CO₃²⁹⁺ as a chain with a short middle bond, lowest π state: a lower bound from the local energy, built term by term

An electron moves around these fixed nuclei, with positions (x, y, z) in bohr:
  1: charge 6 at (0, 0, −2.1)
  2: charge 8 at (0, 0, −0.8)
  3: charge 8 at (0, 0, 0.2)
  4: charge 8 at (0, 0, 1.5)
E is the lowest level that is odd in x. In atomic units, without the constant repulsion between the nuclei, H = −∇²/2 + V, where V is the sum over the nuclei of −(charge)/(distance from the nucleus). The lowest such state is χ = x times a positive function, as it has no nodes beyond those that its symmetry forces. Since ∇²χ = 0, ∇²(χf) = χΔf, where Δf = ∇²f + 2∇χ·∇f/χ.
A variational calculation with many Gaussians gives E ≈ −24.53 (computed). The task is to prove a lower bound without a basis set.

Terms that are alike share a coefficient, and are written as sums:
  Σ is over all the nuclei
  Σ_A is over nucleus 1
  Σ_B is over nucleus 2
  Σ_C is over nucleus 3
  Σ_D is over nucleus 4
  Σ_K is over the pair (2, 3), 1.0 apart
  Σ_L is over the pair (1, 2), 1.3 apart
  Σ_M is over the pair (3, 4), 1.3 apart
Inside a sum, a is the electron's distance from the first nucleus and b from the second. So |∇a| = 1 and Δa = 4/a, and c = ∇a·∇b is the cosine of the angle between the directions to the two nuclei. Also r² = x² + y² + z².

The local energy of φ = χ exp(−S) is
  W = Hφ/φ = V + ΔS/2 − |∇S|²/2.
For any state ψ of this symmetry, integration by parts gives ⟨ψ|H − W|ψ⟩ = ∫|∇ψ − ψ∇φ/φ|²/2 ≥ 0, so E ≥ inf W (Barta's inequality). Here S must be finite inside the region. It may have cusps, but no kink across a surface, which would add a delta function to W. W is concave in the coefficients of S, so optimizing them is a convex problem with one constraint for each configuration, and only a few constraints are active. Adding a multiple of f to S changes W at the rate Δf/2 − ∇S·∇f. It can raise the best bound by at most its coefficient times the sum of these rates, weighted by the active constraints' Lagrange multipliers. Limits are for ε → 0⁺. Where W diverges, the constraint is that its leading coefficient is not negative, and the rates are those of that coefficient. The rates use the printed coefficients. Multipliers and optimized values are only computed. The multipliers add up to 1, apart from those where W diverges, and negligible ones are left out. “Proved” means that W ≥ the bound was verified for all configurations by interval arithmetic on boxes, with 1/r as a coordinate far away, and with each pole bounded through its coefficient. Proved bounds are rounded down, and the gaps and their percentages come from the bounds and E as printed.

Start with S = α Σ_A(a) + β Σ_B(a) + γ Σ_C(a) + δ Σ_D(a), a product of orbitals on all the nuclei. W's poles at the nuclei must not be negative, so α ≥ 3, β ≥ 4, γ ≥ 4 and δ ≥ 4. But far away all the ∇a are parallel, so |∇S|² tends to at least 225, and the best bound is only −225/2. S needs each cusp only near its own nucleus.

Each new term comes from a scan of simple ones, with additive constants sized from the variational calculation. Every candidate in turn is added, with all the coefficients roughly optimized, and one is picked by how close its bound comes to the computed E, with a penalty for a long formula. The other candidates shown are sampled afterwards, favouring those that gain, but leaving out any that beat it or nearly tie. Pairs of the candidates shown are tried too, though some may be skipped. A pair is kept only if it looks clearly better than those tried that include the term picked and have no tiny coefficient. The search also tries dropping a term that it added earlier, or changing any additive constant in it. These tries are reported only when they are adopted.

Round 1. About 330 candidates are tried for a term ηf, including these:
  f = Σ_D(ln(0.2 + a)), Δf = Σ_D(4/(a(0.2 + a)) − 1/(0.2 + a)²).
  f = Σ_L(a/(0.2 + b)), Δf = Σ_L(4/(a(0.2 + b)) − 4a/(b(0.2 + b)²) − 2c/(0.2 + b)² + 2a/(0.2 + b)³).
  f = ln(Σ(exp(−3a))), for which, with m for the sum, ∇m = Σ((−3 exp(−3a))∇a), Δm = Σ((9 − 12/a) exp(−3a)) and Δf = Δm/m − |∇m|²/m².
  f = Σ_M(ln(a + b)), Δf = Σ_M(4/(a(a + b)) + 4/(b(a + b)) − 2(1 + c)/(a + b)²).
With all the coefficients optimized again:
  f | best η | bound
  Σ_D(ln(0.2 + a)) | no gain (meaning under about 1% of what is left to gain)
  Σ_L(a/(0.2 + b)) | −1.6 | −56.0
  ln(Σ(exp(−3a))) | −1.2 | −25.0
  Σ_M(ln(a + b)) | 20 | −93.7
Keep ln(Σ(exp(−3a))), so that S = α Σ_A(a) + β Σ_B(a) + γ Σ_C(a) + δ Σ_D(a) + η ln(Σ(exp(−3a))).
With η = −1.21, δ = 0.6, γ = 0.64, β = 0.7 and α = 0.448, E ≥ −25.04 is proved, which leaves a gap of 0.51 to the computed E.
At the optimum, the active constraints are:
  (1) (0.51, 0, −0.19), 0.64 from nucleus 3: multiplier 0.87
  (2) (0, 0, 1.79), 0.29 from nucleus 4: multiplier 0.05
  (3) (0, 0, 0.35), 0.15 from nucleus 3: multiplier 0.05
  (4) (0, 0, −1), 0.20 from nucleus 2: multiplier 0.03

Round 2. About 320 candidates are tried for a term ζf, including these:
  f = Σ_K((a − b)⁴), Δf = Σ_K(16(a − b)³/a − 16(a − b)³/b + 24(1 − c)(a − b)²).
  f = ln(Σ_A(exp(−5a)) + Σ_B(exp(−5a)) + 30 Σ_C(exp(−5a)) + Σ_D(exp(−5a))).
  f = Σ_B(a²/(2 + a)), Δf = Σ_B(10/(2 + a) − 8a/(2 + a)² + 2a²/(2 + a)³).
  f = ln(Σ_A(exp(−2a)) + 0.5 Σ_B(exp(−2a)) + Σ_C(exp(−2a)) + Σ_D(exp(−2a))).
With all the coefficients optimized again:
  f | rates at (1), (2), (3), (4) | weighted sum | best ζ | bound
  Σ_K((a − b)⁴) | 0.27, −1.9, −46, −33 | −3.2 | −0.033 | −24.97
  ln(Σ_A(exp(−5a)) + Σ_B(exp(−5a)) + 30 Σ_C(exp(−5a)) + Σ_D(exp(−5a))) | 0.98, −3.2, −44, −19 | −2.1 | −0.096 | −24.84
  Σ_B(a²/(2 + a)) | 0.31, −4.2, −1.5, 1.3 | 0.024 | no gain
  ln(Σ_A(exp(−2a)) + 0.5 Σ_B(exp(−2a)) + Σ_C(exp(−2a)) + Σ_D(exp(−2a))) | 0.97, −0.92, −15, −6.8 | −0.16 | −0.90 | −24.97
Keep ln(Σ_A(exp(−5a)) + Σ_B(exp(−5a)) + 30 Σ_C(exp(−5a)) + Σ_D(exp(−5a))), so that S = α Σ_A(a) + β Σ_B(a) + γ Σ_C(a) + δ Σ_D(a) + η ln(Σ(exp(−3a))) + ζ ln(Σ_A(exp(−5a)) + Σ_B(exp(−5a)) + 30 Σ_C(exp(−5a)) + Σ_D(exp(−5a))).
With ζ = −0.1, η = −1.08, δ = 0.68, γ = 0.49, β = 0.6 and α = 0.6, E ≥ −24.86 is proved, which leaves a gap of 0.33.
At the optimum, the active constraints are:
  (1) (0.54, 0, −0.16), 0.65 from nucleus 3: multiplier 0.61
  (2) (0.38, 0, −0.76), 0.38 from nucleus 2: multiplier 0.25
  (3) (0, 0, 0.35), 0.15 from nucleus 3: multiplier 0.06
  (4) (0.42, 0, 0.35), 0.45 from nucleus 3: multiplier 0.05
  (5) (0, 0, 1.89), 0.39 from nucleus 4: multiplier 0.03

Round 3. About 320 candidates are tried for a term κf, including these:
  f = z²/(0.1 + r²)², Δf = 2/(0.1 + r²)² − 36z²/(0.1 + r²)³ + 24r²z²/(0.1 + r²)⁴.
  f = z/(0.2 + r²)², Δf = 24r²z/(0.2 + r²)⁴ − 28z/(0.2 + r²)³.
  f = Σ_B(√(1 + a²)), Δf = Σ_B(5/√(1 + a²) − a²/((1 + a²)√(1 + a²))).
  f = Σ_L(a/(a + b)), Δf = Σ_L(4/(a(a + b)) − 2(3 + c)/(a + b)² − 4a/(b(a + b)²) + 4a(1 + c)/(a + b)³).
One more from the sample is left out, because its weighted sum of rates is unreliable.
With all the coefficients optimized again:
  f | rates at (1), (2), (3), (4), (5) | weighted sum | best κ | bound
  z²/(0.1 + r²)² | 5.0, 1.1, −100, −0.46, 1.2 | −2.7 | no gain
  z/(0.2 + r²)² | −1.0, −3.0, −76, 0.59, 1.1 | −5.9 | −0.0029 | −24.83
  Σ_B(√(1 + a²)) | 0.31, 0.79, −1.9, −1.0, −5.0 | 0.073 | 1.1 | −24.77
  Σ_L(a/(a + b)) | 0.098, −0.11, 0.25, 0.17, 0.15 | 0.060 | 0.20 | −24.84
Keep Σ_B(√(1 + a²)), so that S = α Σ_A(a) + β Σ_B(a) + γ Σ_C(a) + δ Σ_D(a) + η ln(Σ(exp(−3a))) + ζ ln(Σ_A(exp(−5a)) + Σ_B(exp(−5a)) + 30 Σ_C(exp(−5a)) + Σ_D(exp(−5a))) + κ Σ_B(√(1 + a²)).
With κ = 1, ζ = −0.144, η = −1.13, δ = 0.58, γ = 0.122, β = 0.24 and α = 0.134, E ≥ −24.78 is proved, which leaves a gap of 0.25.
At the optimum, the active constraints are:
  (1) (0.609, 0, −0.116), 0.69 from nucleus 3: multiplier 0.71
  (2) (0.48, 0, −0.83), 0.48 from nucleus 2: multiplier 0.09
  (3) (0, 0, 0.37), 0.17 from nucleus 3: multiplier 0.09
  (4) (0.15, 0, −0.62), 0.23 from nucleus 2: multiplier 0.08
  (5) (0, 0, −1.09), 0.29 from nucleus 2: multiplier 0.03

Round 4. About 310 candidates are tried for a term νf, including these:
  f = Σ_M(a/(a + b)), Δf = Σ_M(4/(a(a + b)) − 2(3 + c)/(a + b)² − 4a/(b(a + b)²) + 4a(1 + c)/(a + b)³).
  f = Σ_C(a²/(0.5 + a)), Δf = Σ_C(10/(0.5 + a) − 8a/(0.5 + a)² + 2a²/(0.5 + a)³).
  f = Σ_A(a²/(2 + a)), Δf = Σ_A(10/(2 + a) − 8a/(2 + a)² + 2a²/(2 + a)³).
  f = ln(Σ_A(exp(−4a)) + 30 Σ_B(exp(−4a)) + Σ_C(exp(−4a)) + Σ_D(exp(−4a))).
  f = ln(Σ_A(exp(−2a)) + Σ_B(exp(−2a)) + Σ_C(exp(−2a)) + 0.1 Σ_D(exp(−2a))).
  f = Σ_K(ln(0.2 + ab)), Δf = Σ_K(4a/(b(0.2 + ab)) + 4b/(a(0.2 + ab)) + 2c/(0.2 + ab) − a²/(0.2 + ab)² − b²/(0.2 + ab)² − 2abc/(0.2 + ab)²).
With all the coefficients optimized again:
  f | rates at (1), (2), (3), (4), (5) | weighted sum | best ν | bound
  Σ_M(a/(a + b)) | −0.36, −0.18, 4.3, 0.50, −0.23 | 0.15 | 0.66 | −24.733
  Σ_C(a²/(0.5 + a)) | −0.72, −1.1, 4.1, 2.9, −2.7 | −0.090 | −0.37 | −24.752
  Σ_A(a²/(2 + a)) | 0.0904, 0.839, −2.86, −0.0898, 3.76 | −0.012 | no gain
  ln(Σ_A(exp(−4a)) + 30 Σ_B(exp(−4a)) + Σ_C(exp(−4a)) + Σ_D(exp(−4a))) | 2.7, 1.3, −15, −23, −9.6 | −1.4 | −0.050 | −24.744
  ln(Σ_A(exp(−2a)) + Σ_B(exp(−2a)) + Σ_C(exp(−2a)) + 0.1 Σ_D(exp(−2a))) | 2.33, 1.32, −12.0, −8.68, −4.01 | −0.12 | −1.1 | −24.719
  Σ_K(ln(0.2 + ab)) | −2.4, −2.5, 17, 11, 1.9 | 0.54 | 0.072 | −24.731
Keep ln(Σ_A(exp(−2a)) + Σ_B(exp(−2a)) + Σ_C(exp(−2a)) + 0.1 Σ_D(exp(−2a))), so that S = α Σ_A(a) + β Σ_B(a) + γ Σ_C(a) + δ Σ_D(a) + η ln(Σ(exp(−3a))) + ζ ln(Σ_A(exp(−5a)) + Σ_B(exp(−5a)) + 30 Σ_C(exp(−5a)) + Σ_D(exp(−5a))) + κ Σ_B(√(1 + a²)) + ν ln(Σ_A(exp(−2a)) + Σ_B(exp(−2a)) + Σ_C(exp(−2a)) + 0.1 Σ_D(exp(−2a))).
With ν = −1, κ = 1.6, ζ = −0.13, η = −0.714, δ = 0.5, γ = −0.384, β = −0.079 and α = −0.33, E ≥ −24.724 is proved, which leaves a gap of 0.19.
At the optimum, the active constraints are:
  (1) (0.55, 0, 0.22), 0.55 from nucleus 3: multiplier 0.56
  (2) (0.47, 0, −0.81), 0.47 from nucleus 2: multiplier 0.2
  (3) (0.31, 0, −0.12), 0.45 from nucleus 3: multiplier 0.17
  (4) (0, 0, −0.56), 0.24 from nucleus 2: multiplier 0.04
  (5) (0, 0, −1.09), 0.29 from nucleus 2: multiplier 0.03
  (6) (ε, 0, 0.2), on nucleus 3: εW → 2γ − 5.6η − 10ζ − 3.47ν − 8 (to three digits), multiplier 0.18

Round 5. About 310 candidates are tried for a term τf, including these:
  f = Σ_L(ln(a² + b²)), Δf = Σ_L(20/(a² + b²) − 4a²/(a² + b²)² − 4b²/(a² + b²)² − 8abc/(a² + b²)²).
  f = Σ_A(ln(0.2 + a)), Δf = Σ_A(4/(a(0.2 + a)) − 1/(0.2 + a)²).
  f = ln(Σ(1/(0.1 + a²))), for which, with m for the sum, ∇m = Σ((−2a/(0.1 + a²)²)∇a), Δm = Σ(8a²/(0.1 + a²)³ − 10/(0.1 + a²)²) and Δf = Δm/m − |∇m|²/m².
  f = Σ_K(a/(0.2 + b)), Δf = Σ_K(4/(a(0.2 + b)) − 4a/(b(0.2 + b)²) − 2c/(0.2 + b)² + 2a/(0.2 + b)³).
  f = ln(Σ_A(exp(−5a)) + Σ_B(exp(−5a)) + Σ_C(exp(−5a)) + 0.1 Σ_D(exp(−5a))).
  f = z²/(1 + r²)², Δf = 2/(1 + r²)² − 36z²/(1 + r²)³ + 24r²z²/(1 + r²)⁴.
One more from the sample is left out, because its weighted sum of rates is unreliable.
With all the coefficients optimized again:
  f | rates at (1), (2), (3), (4), (5), (6) | weighted sum | best τ | bound
  Σ_L(ln(a² + b²)) | −1.3, 1.0, 1.8, 0.11, 14, 0 | 0.20 | 0.096 | −24.711
  Σ_A(ln(0.2 + a)) | −0.48, 0.43, 0.57, −0.57, 5.0, 0 | 0.041 | 0.43 | −24.712
  ln(Σ(1/(0.1 + a²))) | 3.8, 2.4, −1.5, −15, −5.8, 0 | 1.6 | 0.053 | −24.686
  Σ_K(a/(0.2 + b)) | 2.2, 0.11, 4.2, 6.7, 1.7, −50 | −6.7 | −0.0086 | −24.696
  ln(Σ_A(exp(−5a)) + Σ_B(exp(−5a)) + Σ_C(exp(−5a)) + 0.1 Σ_D(exp(−5a))) | 5.3, 1.7, −3.8, −28, −11, −9.9 | −0.57 | −0.024 | −24.709
  z²/(1 + r²)² | 0.26, −0.28, 0.49, −0.83, −0.92, 0 | 0.11 | no gain
Keep ln(Σ(1/(0.1 + a²))), so that S = α Σ_A(a) + β Σ_B(a) + γ Σ_C(a) + δ Σ_D(a) + η ln(Σ(exp(−3a))) + ζ ln(Σ_A(exp(−5a)) + Σ_B(exp(−5a)) + 30 Σ_C(exp(−5a)) + Σ_D(exp(−5a))) + κ Σ_B(√(1 + a²)) + ν ln(Σ_A(exp(−2a)) + Σ_B(exp(−2a)) + Σ_C(exp(−2a)) + 0.1 Σ_D(exp(−2a))) + τ ln(Σ(1/(0.1 + a²))).
With τ = 0.06, ν = −1, κ = 1.4, ζ = −0.125, η = −0.76, δ = 0.47, γ = −0.34, β = 0.03 and α = −0.313, E ≥ −24.692 is proved, which leaves a gap of 0.16.

So far, S = −0.313 Σ_A(a) + 0.03 Σ_B(a) − 0.34 Σ_C(a) + 0.47 Σ_D(a) − 0.76 ln(Σ(exp(−3a))) − 0.125 ln(Σ_A(exp(−5a)) + Σ_B(exp(−5a)) + 30 Σ_C(exp(−5a)) + Σ_D(exp(−5a))) + 1.4 Σ_B(√(1 + a²)) − ln(Σ_A(exp(−2a)) + Σ_B(exp(−2a)) + Σ_C(exp(−2a)) + 0.1 Σ_D(exp(−2a))) + 0.06 ln(Σ(1/(0.1 + a²)))
gives E ≥ −24.692. The gap is 0.66% of the binding energy, −E.

The search went further. Those steps are left out, as each gained little or was not proved, but they did lead to a better bound. The best one proved is E ≥ −24.671, which leaves a gap of 0.14, and comes from
  S = −1.112 Σ_A(a) + 0.58 Σ_B(a) − 0.458 Σ_C(a) + 0.44 Σ_D(a) − 0.77 ln(Σ(exp(−3a))) − 0.14 ln(Σ_A(exp(−5a)) + Σ_B(exp(−5a)) + 30 Σ_C(exp(−5a)) + Σ_D(exp(−5a))) + 1.7 Σ_B(√(1 + a²)) − ln(Σ_A(exp(−2a)) + Σ_B(exp(−2a)) + Σ_C(exp(−2a)) + 0.1 Σ_D(exp(−2a))) + 0.06 ln(Σ(1/(0.1 + a²))) + 0.64 Σ_L(ln(1 + (a − b)²)).